Spectral gap of a quantum graph with nine vertices and 16 wires

The wires are AB, AH, AI, BC, BD, CH, CI, EG, EH, HI of length 1; BF, CF, DE, DF, DG, FG of length 3. The Hamiltonian is −d²/dx², with ψ continuous and outgoing slopes that add up to zero at each vertex, so λ₁ = 0. Bound the gap λ₂. Which wire's length matters most?

Bounds are rounded outwards (lower ones down, upper ones up). Percentages and ratios come from the printed bounds.

No single cut disconnects the graph, so rearrangement compares it with a ring of the same length 28: λ₂ ≥ π²/196 ≥ 0.0503.

From above, take ψ linear on each wire, with A = 11, B = 5, C = 9, D = −4, E = 0, F = −8, G = −8, H = 10, I = 12.

wire | ℓ | ∫ψ′² | ∫ψ | ∫ψ²
AB | 1 | 36 | 8 | 67
AH | 1 | 1 | 21/2 | 331/3
AI | 1 | 1 | 23/2 | 397/3
BC | 1 | 16 | 7 | 151/3
BD | 1 | 81 | 1/2 | 7
BF | 3 | 169/3 | −9/2 | 49
CF | 3 | 289/3 | 3/2 | 73
CH | 1 | 1 | 19/2 | 271/3
CI | 1 | 9 | 21/2 | 111
DE | 3 | 16/3 | −6 | 16
DF | 3 | 16/3 | −18 | 112
DG | 3 | 16/3 | −18 | 112
EG | 1 | 64 | −4 | 64/3
EH | 1 | 100 | 5 | 100/3
FG | 3 | 0 | −24 | 192
HI | 1 | 4 | 11 | 364/3
all | 28 | 1445/3 | 1/2 | 3895/3

With its mean removed, λ₂ ≤ (1445/3)/(3895/3 − (1/2)²/28) = 9520/25661 ≤ 0.3710.

On all such functions, ∫ψ′² − 0.36∫ψ² has the diagonal (2.64, 2.613, 2.613, 0.8, 1.733, −0.1067, 0.8267, 3.52, 2.64) and the off-diagonals −1.06 for ℓ = 1 and −0.5133 for ℓ = 3. Of its pivots 2.64, 2.19, 2.10, 0.161, 0.094, −103, 0.691, 2.18, 0.091, one is negative, so these functions' gap exceeds 0.36. The rest of a general ψ vanishes at the vertices, adds its energy without a cross term, and costs at least π²/9. By Cauchy–Schwarz, 1/λ₂ ≤ 1/0.36 + 9/π², so λ₂ ≥ 0.2710. Dividing the wires into equal elements, the same two arguments give:

length | nodes | lower | upper | width/upper | time
1 | 21 | 0.325 | 0.338 | 3.8% | 2 ms
1/2 | 49 | 0.3275 | 0.3304 | 0.88% | 3 ms
1/4 | 105 | 0.32793 | 0.32863 | 0.21% | 7 ms
1/8 | 217 | 0.32802 | 0.32821 | 0.058% | 30 ms

On a wire of length ℓ, a solution of energy k² is fixed by its end values, which allows an exact count. The number of levels below k² is Σ⌊kℓ/π⌋ plus the number of negative Gaussian pivots of the vertex matrix with diagonal Σ cot kℓ and off-diagonals −1/sin kℓ.

Here every kℓ is below π, so only the pivots count.

k | pivots, A to I | count
0.57276 | 4.65, 3.77, 3.60, −0.024, 45.6, 8.09, 0.716, 3.41, 0.00011 | 1
0.57277 | 4.65, 3.77, 3.60, −0.024, 45.3, 8.08, 0.716, 3.40, −0.00011 | 2

The count alone gives 0.328054 ≤ λ₂ ≤ 0.328066, and its lower bound is 6.5 times the first one.

Shortening a wire cannot lower λ₂. Here each in turn loses a length of 1/2.

wire | trial ψ at its vertices | new λ₂ ≥ | new λ₂ ≤ | change of midpoint
CF | 9, −8 | 0.33996 | 0.33997 | +3.6%
BF | 5, −8 | 0.33300 | 0.33301 | +1.5%
EH | 0, 10 | 0.35415 | 0.35416 | +8.0%
BD | 5, −4 | 0.34667 | 0.34668 | +5.7%
EG | 0, −8 | 0.35148 | 0.35149 | +7.1%
AB | 11, 5 | 0.34300 | 0.34302 | +4.6%
BC | 5, 9 | 0.34207 | 0.34208 | +4.3%
DE | −4, 0 | 0.32947 | 0.32948 | +0.43%
DF | −4, −8 | 0.33197 | 0.33198 | +1.2%
DG | −4, −8 | 0.33482 | 0.33483 | +2.1%
CI | 9, 12 | 0.34258 | 0.34259 | +4.4%
HI | 10, 12 | 0.34333 | 0.34334 | +4.7%
AH | 11, 10 | 0.33978 | 0.33979 | +3.6%
AI | 11, 12 | 0.34260 | 0.34261 | +4.4%
CH | 9, 10 | 0.33877 | 0.33878 | +3.3%
FG | −8, −8 | 0.33881 | 0.33882 | +3.3%

Among these, the largest rise is 8.0%, for EH.